Handy–Bessis bounds for the well 0.1 cosh 3x + 4 cosh x

A particle on the whole line has H = ½p² + V, with V = 0.1 cosh 3x + 4 cosh x and ħ = m = 1. Bound the lowest level, E₀.

Bounds, including derived ones, are rounded outwards (lower ones down, upper ones up). Widths and widening factors come from the printed numbers.

In z = eˣ the potential is 0.05z³ + 2z + 2z⁻¹ + 0.05z⁻³, and a prime is d/dx = z d/dz. The lowest state has no node, so μₜ = ∫zᵗψ dx are the moments of a positive measure. For a test function h, (H − E)h = R with
  R = −0.5h″ + (0.05z³ + 2z + 2z⁻¹ + 0.05z⁻³ − E)h.
At E = E₀, ∫Rψ dx = 0. Taking h = zᵗ for any integer t gives
  0.05μₜ₊₃ + 2μₜ₊₁ − [0.5t² + E]μₜ + 2μₜ₋₁ + 0.05μₜ₋₃ = 0
With μ₀ = 1 and μ₋ₜ = μₜ, in terms of E, μ₁ and μ₂,
  μ₃ = 10E − 40μ₁
  μ₄ = −40 + 10μ₁ + 20Eμ₁ − 41μ₂
  μ₅ = −400E + 1559μ₁ + 40μ₂ + 20Eμ₂
  μ₆ = 1599 + 900E + 200E² − 4000μ₁ − 1600Eμ₁ + 1600μ₂
  μ₇ = −6400 + 14800E − 59161μ₁ + 3400Eμ₁ + 400E²μ₁ − 8160μ₂ − 1620Eμ₂

Their Hankel matrix must be positive, also when weighted by z. Where that fails, some h has R > 0, which the integral above forbids at E₀. At E = 4.5,
  h = z² − 10z + 32 − 10z⁻¹ + z⁻²
  h″ = 4z² − 10z − 10z⁻¹ + 4z⁻²
  R = 0.05z⁵ − 0.5z⁴ + 3.6z³ − 27z² + 116.05z − 184 + 116.05z⁻¹ − 27z⁻² + 3.6z⁻³ − 0.5z⁻⁴ + 0.05z⁻⁵
R is positive for z > 0, with minimum 0.40 at z ≈ 1.00. As h > 0 too, the local energy E + R/h exceeds E, and E₀ > 4.5 (Barta).
At E = 5.23,
  h = z⁶ − 35z⁵ + 510z⁴ − 4000z³ + 18400z² − 49960z + 74600 − 49960z⁻¹ + 18400z⁻² − 4000z⁻³ + 510z⁻⁴ − 35z⁻⁵ + z⁻⁶
  h″ = 36z⁶ − 875z⁵ + 8160z⁴ − 36000z³ + 73600z² − 49960z − 49960z⁻¹ + 73600z⁻² − 36000z⁻³ + 8160z⁻⁴ − 875z⁻⁵ + 36z⁻⁶
  R = 0.05z⁹ − 1.75z⁸ + 27.5z⁷ − 293.23z⁶ + 2562.55z⁵ − 17315.3z⁴ + 80470.05z³ − 243451.75z² + 473216.3z − 590398 + 473216.3z⁻¹ − 243451.75z⁻² + 80470.05z⁻³ − 17315.3z⁻⁴ + 2562.55z⁻⁵ − 293.23z⁻⁶ + 27.5z⁻⁷ − 1.75z⁻⁸ + 0.05z⁻⁹
R is positive for z > 0, with minimum 31 at z ≈ 1.00. Also h > 0, so E₀ > 5.23.
At E = 6.2,
  h = z³ − 14z² + 70z − 132 + 70z⁻¹ − 14z⁻² + z⁻³
  h″ = 9z³ − 56z² + 70z + 70z⁻¹ − 56z⁻² + 9z⁻³
  R = 0.05z⁶ − 0.7z⁵ + 5.5z⁴ − 45.3z³ + 260.3z² − 761.7z + 1098.5 − 761.7z⁻¹ + 260.3z⁻² − 45.3z⁻³ + 5.5z⁻⁴ − 0.7z⁻⁵ + 0.05z⁻⁶
R is positive for z > 0, with minimum 1.6 at z ≈ 0.493 and 2.03. Here h changes sign at z ≈ 0.348 and 2.88. Kept only where h < 0, so that hR < 0, the test function is a trial state of energy below E, so E₀ < 6.2.
At E = 5.32,
  h = z⁷ − 40z⁶ + 700z⁵ − 6950z⁴ + 42900z³ − 169300z² + 419600z − 601700 + 419600z⁻¹ − 169300z⁻² + 42900z⁻³ − 6950z⁻⁴ + 700z⁻⁵ − 40z⁻⁶ + z⁻⁷
  h″ = 49z⁷ − 1440z⁶ + 17500z⁵ − 111200z⁴ + 386100z³ − 677200z² + 419600z + 419600z⁻¹ − 677200z⁻² + 386100z⁻³ − 111200z⁻⁴ + 17500z⁻⁵ − 1440z⁻⁶ + 49z⁻⁷
  R = 0.05z¹⁰ − 2z⁹ + 37z⁸ − 457.32z⁷ + 4479.8z⁶ − 34919z⁵ + 200754.05z⁴ − 803865z³ + 2185291z² − 3992884.5z + 4883734 − 3992884.5z⁻¹ + 2185291z⁻² − 803865z⁻³ + 200754.05z⁻⁴ − 34919z⁻⁵ + 4479.8z⁻⁶ − 457.32z⁻⁷ + 37z⁻⁸ − 2z⁻⁹ + 0.05z⁻¹⁰
R is positive for z > 0, with minimum 52 at z ≈ 0.638 and 1.57. Here h changes sign at z ≈ 0.216 and 4.63, so E₀ < 5.32.
The table has the best bounds found as more moments are used, each with an exactly checked h. Diagonalization guides the search for E. The interval's width is relative to the first excitation energy, E₁ − E₀ ≈ 2.54.

moments | matrix size | E₀ | width | seconds
z⁻³ to z³ | 4 | ≥ 4.0 | — | 0.07
z⁻⁴ to z⁴ | 5 | ≥ 4.0 | — | 0.02
z⁻⁵ to z⁵ | 6 | ≥ 4.7 | — | 0.02
z⁻⁶ to z⁶ | 7 | [4.7, 6.0] | 0.51 | 0.03
z⁻⁷ to z⁷ | 8 | [5.12, 6.0] | 0.35 | 0.03
z⁻⁸ to z⁸ | 9 | [5.12, 5.39] | 0.11 | 0.05
z⁻¹⁰ to z¹⁰ | 11 | [5.250, 5.308] | 0.023 | 0.07
z⁻¹² to z¹² | 13 | [5.280, 5.2926] | 0.0050 | 0.09
z⁻¹⁴ to z¹⁴ | 15 | [5.2868, 5.2895] | 0.0011 | 0.1
z⁻¹⁶ to z¹⁶ | 17 | [5.28820, 5.28880] | 2.4×10⁻⁴ | 0.2

With moments from z⁻⁸ to z⁸: leaving out the matrix weighted by z widens the interval to [4.93, 5.39], by a factor of 1.7.

Let E* be the lowest level for V = 0.1 cosh 3x + 2 cosh x. With test functions h,
  R = −0.5h″ + (0.05z³ + z + z⁻¹ + 0.05z⁻³ − E)h
  0.05μₜ₊₃ + μₜ₊₁ − [0.5t² + E]μₜ + μₜ₋₁ + 0.05μₜ₋₃ = 0
  μ₃ = 10E − 20μ₁
  μ₄ = −20 + 10μ₁ + 20Eμ₁ − 21μ₂
  μ₅ = −200E + 379μ₁ + 40μ₂ + 20Eμ₂
At E = 2.9,
  h = z⁴ − 20z³ + 160z² − 620z + 1134 − 620z⁻¹ + 160z⁻² − 20z⁻³ + z⁻⁴
  h″ = 16z⁴ − 180z³ + 640z² − 620z − 620z⁻¹ + 640z⁻² − 180z⁻³ + 16z⁻⁴
  R = 0.05z⁷ − z⁶ + 9z⁵ − 61.9z⁴ + 365.7z³ − 1455z² + 3410.05z − 4530.6 + 3410.05z⁻¹ − 1455z⁻² + 365.7z⁻³ − 61.9z⁻⁴ + 9z⁻⁵ − z⁻⁶ + 0.05z⁻⁷
R is positive for z > 0, with minimum 3.2 at z ≈ 1.00. Also h > 0, so E* > 2.9.
At E = 3.14,
  h = z⁵ − 30z⁴ + 370z³ − 2370z² + 8230z − 14072 + 8230z⁻¹ − 2370z⁻² + 370z⁻³ − 30z⁻⁴ + z⁻⁵
  h″ = 25z⁵ − 480z⁴ + 3330z³ − 9480z² + 8230z + 8230z⁻¹ − 9480z⁻² + 3330z⁻³ − 480z⁻⁴ + 25z⁻⁵
  R = 0.05z⁸ − 1.5z⁷ + 19.5z⁶ − 164.14z⁵ + 1116.7z⁴ − 5930.4z³ + 21193.35z² − 46519.2z + 60683.08 − 46519.2z⁻¹ + 21193.35z⁻² − 5930.4z⁻³ + 1116.7z⁻⁴ − 164.14z⁻⁵ + 19.5z⁻⁶ − 1.5z⁻⁷ + 0.05z⁻⁸
R is positive for z > 0, with minimum 5.2 at z ≈ 0.564 and 1.77. Here h changes sign at z ≈ 0.203 and 4.94, so E* < 3.14.
Moments from z⁻¹⁶ to z¹⁶ put E* in [3.06314, 3.06338], and E* − E₀ in [−2.22566, −2.22482].